The anatomy of a DQG certificate for HNO⁺, (11e, 9o)

The model geometry is Cs, with these bond lengths in Å: N–O 1.12; N–H 1.08. Angle: H–N–O 125°. H is the Coulomb Hamiltonian of 11 electrons in the 9 natural orbitals of a ²A′ CASSCF/cc-pVDZ solution, with 2 inner orbitals (2 a′) kept full. This finite model is defined by its integrals in double precision, and its lower bounds say nothing about the continuum.

Orbitals (Cs labels; main atomic weights):
1 (a′): on O; O 2s 84%
2 (a′): σ(N–O, N–H); N 2s 56%, O 2p 18%
3 (a′): σ(N–O); O 2p 45%, N 2p 43%
4 (a′): in-plane π(N–O); O 2p 53%, N 2p 44%
5 (a″): π(N–O); O 2p 58%, N 2p 41%
6 (a′): in-plane π*(N–O); O 2p 43%, N 2p 38%
7 (a″): π*(N–O); N 2p 58%, O 2p 40%
8 (a′): σ*(N–O); O 2p 26%, N 2p 26%, N 2s 23%
9 (a′): σ*(N–H); H 1s 49%, N 2p 32%

The determinant Φ with occupations |222221000⟩ and unpaired spins up lies at −129.4488 hartree. E is H's lowest doublet eigenvalue, in millihartree (mEh) from there, and −E will be called the correlation energy. Which spin and symmetry blocks of the D, Q and G conditions carry the lower bound, and which squares hold its slack?

Energy bounds are rounded outwards (lower ones down, upper ones up). The gaps and percentages that follow come from the printed numbers, except the channels' shares in Φ and Ψ, which are rounded to add up to 100%.

⟨H⟩ is linear in the one- and two-electron density matrices (the moments), so its minimum under conditions that every state obeys is a lower bound, here certified in interval arithmetic. The minimizing moments are called the optimum. With annihilators a, occupations n = a†a and their total N, ⟨B†B⟩ ≥ 0 for any linear combination B of monomials aa (D), a†a† (Q) or a†a (G). The moments are averaged over the doublet (Φ's and Ψ's below, too), and obey the sum rules ⟨S²⟩ = 3/4 and ⟨X(N − 11)⟩ = 0 for X = 1 or a†a. So the 11 electrons form 35/2 singlet and 75/2 triplet pairs, and the 7 holes 15/2 and 27/2. The singlet operators are P(p,q) = (a_p↑a_q↓ + a_q↑a_p↓)/√2, P(p,p) = a_p↑a_p↓ and C(p,q) = (a†_p↑a_q↑ + a†_p↓a_q↓)/√2, and the triplets are represented by R(p,q) = a_p↑a_q↑ and M(p,q) = a†_p↑a_q↓. Each condition thus splits into a singlet and a triplet channel, which are matrices with a row for each operator.

Full CI (3,080 ²A′ functions) gives a state Ψ with the leading weights |222221000⟩ 0.921, |222201200⟩ 0.021, |222112100⟩ 0.018, |221211110⟩ 0.0062, |221122010⟩ 0.0035, |220221020⟩ 0.0017 and occupations 1.997, 1.985, 1.974, 1.966, 1.921, 1.024, 0.085, 0.027, 0.022. Ψ proves E ≤ −164.5 and is numerically exact, so a lower bound's gap to that is its own slack. DQG gives E ≥ −200.7 in 2.1 s, a gap of 36.2 mEh, or 22% of the correlation energy.

The multipliers found write H − L = Σ w B†B, with L the bound and w ≥ 0 in mEh, up to the sum rules and the spin average. So in Φ the squares add up to −L = 200.7 mEh. These are the largest, with the leading terms of each normalized B (all such details are uncertified).
block | terms of B that annihilate Φ | its other terms | w | ⟨B†B⟩ in Φ | product
G singlet A′ | 0.57 C(3,8) − 0.39 C(5,7) + 0.31 C(4,6) + … | −0.17 C(2,2) − 0.17 C(7,5) + 0.16 C(6,4) + 0.13 C(1,1) + 0.09 C(8,3) + … | 2040 | 0.058 | 118
G singlet A′ | 0.39 C(3,9) − 0.33 C(8,9) + 0.32 C(2,8) + … | −0.15 C(2,2) + 0.11 C(3,3) + 0.05 C(9,3) + 0.05 C(9,6) − 0.04 C(6,6) + … | 894 | 0.0098 | 8.76
Q singlet A′ | 0.85 P†(1,1) + 0.36 P†(1,2) + 0.15 P†(2,2) + … | 0.07 P†(7,7) + 0.04 P†(6,9) + 0.04 P†(8,8) + 0.01 P†(9,9) + … | 947 | 0.0077 | 7.29
G triplet A′ | 0.44 M(8,8) + 0.36 M(1,8) + 0.35 M(3,3) + … | 0.06 M(7,5) − 0.03 M(6,4) − 0.03 M(8,3) + 0.03 M(9,3) + 0.03 M(8,6) + … | 982 | 0.0073 | 7.17
That is 70% of the sum.

In Ψ they add up to the gap, and the bound would be exact if every B annihilated Ψ. These are the largest there.
block | terms of B that annihilate Φ | its other terms | w | ⟨B†B⟩ in Ψ | product
G singlet A′ | 0.57 C(3,8) − 0.39 C(5,7) + 0.31 C(4,6) + … | −0.17 C(2,2) − 0.17 C(7,5) + 0.16 C(6,4) + 0.13 C(1,1) + 0.09 C(8,3) + … | 2040 | 0.0016 | 3.26
G singlet A′ | 0.39 C(3,9) − 0.33 C(8,9) + 0.32 C(2,8) + … | −0.15 C(2,2) + 0.11 C(3,3) + 0.05 C(9,3) + 0.05 C(9,6) − 0.04 C(6,6) + … | 894 | 0.0023 | 2.06
G triplet A′ | 0.44 M(8,8) + 0.36 M(1,8) + 0.35 M(3,3) + … | 0.06 M(7,5) − 0.03 M(6,4) − 0.03 M(8,3) + 0.03 M(9,3) + 0.03 M(8,6) + … | 982 | 0.0017 | 1.67
G triplet A′ | 0.43 M(2,9) + 0.37 M(6,9) + 0.31 M(3,9) + … | −0.05 M(9,2) − 0.05 M(9,6) + 0.04 M(6,3) − 0.04 M(8,6) − 0.03 M(9,3) + … | 585 | 0.0025 | 1.46
That is 23% of the sum.

Each channel's share of those two sums, over all its squares before rounding, and the bound without it:
channel | rows | in Φ | in Ψ | E ≥ without it | factor on the gap
D singlet | 45 | 5% | 5% | −205.6 | ×1.14
D triplet | 36 | < 1% | 1% | −200.8 | ×1.00
Q singlet | 45 | 14% | 17% | −241.5 | ×2.13
Q triplet | 36 | < 1% | 6% | −205.5 | ×1.13
G singlet | 81 | 71% | 47% | −1068 | ×25.0
G triplet | 81 | 10% | 24% | −218.1 | ×1.48

Without the G singlet, the optimum violates G, for example on orbitals 3 [σ(N–O)], 5 [π(N–O)], 7 [π*(N–O)] and 8 [σ*(N–O)]. Take B₁ = a†₇↑a₅↑, B₂ = a†₅↓a₇↓ and B₃ = a†₃↑a₈↑.
rounded mean of | Ψ | optimum
B₁†B₁ = n₅↑(1−n₇↑) = n₅↑ − n₅↑n₇↑ | 0.956 | 0.779
B₂†B₂ = (1−n₅↓)n₇↓ = n₇↓ − n₅↓n₇↓ | 0.038 | 0.150
B₃†B₃ = (1−n₃↑)n₈↑ = n₈↑ − n₃↑n₈↑ | 0.009 | 0.138
B₁†B₂ = a†₅↑a₇↑a†₅↓a₇↓ = a†₅↑a†₅↓a₇↓a₇↑ | −0.145 | −0.330
B₁†B₃ = a†₅↑a₇↑a†₃↑a₈↑ = −a†₃↑a†₅↑a₈↑a₇↑ | 0.035 | 0.299
B₂†B₃ = a†₇↓a₅↓a†₃↑a₈↑ = −a†₃↑a†₇↓a₈↑a₅↓ | −0.011 | 0.010
For B = B₁ + B₂ − B₃, the last column gives ⟨B†B⟩ = 0.779 + 0.150 + 0.138 − 2×0.330 − 2×0.299 − 2×0.010 = −0.211, against 0.665 in Ψ.

Without the Q singlet, the optimum violates Q, for example on orbitals 4 [in-plane π(N–O)] and 6 [in-plane π*(N–O)]. Take B₁ = a†₆↑a†₆↓ and B₂ = a†₄↑a†₄↓.
rounded mean of | Ψ | optimum
B₁†B₁ = (1−n₆↑)(1−n₆↓) = 1 − n₆↑ − n₆↓ + n₆↑n₆↓ | 0.003 | 0.015
B₂†B₂ = (1−n₄↑)(1−n₄↓) = 1 − n₄↑ − n₄↓ + n₄↑n₄↓ | 0.002 | −0.004
B₁†B₂ = a₆↓a₆↑a†₄↑a†₄↓ = a†₄↑a†₄↓a₆↓a₆↑ | −0.001 | −0.114
The last column's −0.004 for B₂ is already impossible, and the cross term makes it worse. For B = B₁ + B₂, ⟨B†B⟩ = 0.015 − 0.004 − 2×0.114 = −0.217, against 0.003 in Ψ.

Without the G triplet, the optimum violates G, for example on orbitals 3 [σ(N–O)] and 8 [σ*(N–O)]. Take B₁ = a†₃↑a₃↓ and B₂ = a†₈↑a₈↓.
rounded mean of | Ψ | optimum
B₁†B₁ = (1−n₃↑)n₃↓ = n₃↓ − n₃↑n₃↓ | 0.009 | 0.004
B₂†B₂ = (1−n₈↑)n₈↓ = n₈↓ − n₈↑n₈↓ | 0.009 | −0.001
B₁†B₂ = a†₃↓a₃↑a†₈↑a₈↓ = a†₃↓a†₈↑a₈↓a₃↑ | −0.005 | −0.009
The last column's −0.001 for B₂ is already impossible, and the cross term makes it worse. For B = B₁ + B₂, ⟨B†B⟩ = 0.004 − 0.001 − 2×0.009 = −0.015, against 0.008 in Ψ.

Without the D singlet, the optimum violates D, for example on orbitals 6 [in-plane π*(N–O)] and 7 [π*(N–O)]. Take B₁ = a₇↓a₇↑ and B₂ = a₆↓a₆↑.
rounded mean of | Ψ | optimum
B₁†B₁ = n₇↑n₇↓ | 0.026 | 0.019
B₂†B₂ = n₆↑n₆↓ | 0.027 | 0.017
B₁†B₂ = a†₇↑a†₇↓a₆↓a₆↑ | 0.000 | −0.054
In the last column the cross term's size exceeds the Cauchy–Schwarz limit √(0.019×0.017) = 0.018. For B = B₁ + B₂, ⟨B†B⟩ = 0.019 + 0.017 − 2×0.054 = −0.072, against 0.053 in Ψ.

Without the Q triplet, the optimum violates Q, for example on orbitals 5 [π(N–O)] and 7 [π*(N–O)]. For B = a†₅↑a†₇↑, B†B = (1−n₅↑)(1−n₇↑) = 1 − n₅↑ − n₇↑ + n₅↑n₇↑ has the mean 0.002 in Ψ, but −0.008 in that optimum.

Dropping a single symmetry block of G gives these lower bounds, and factors on the gap.
symmetry | rows | singlet | triplet
A′ | 53 | −1063 (×24.8) | −217.2 (×1.46)
A″ | 28 | −209.3 (×1.24) | −201.1 (×1.01)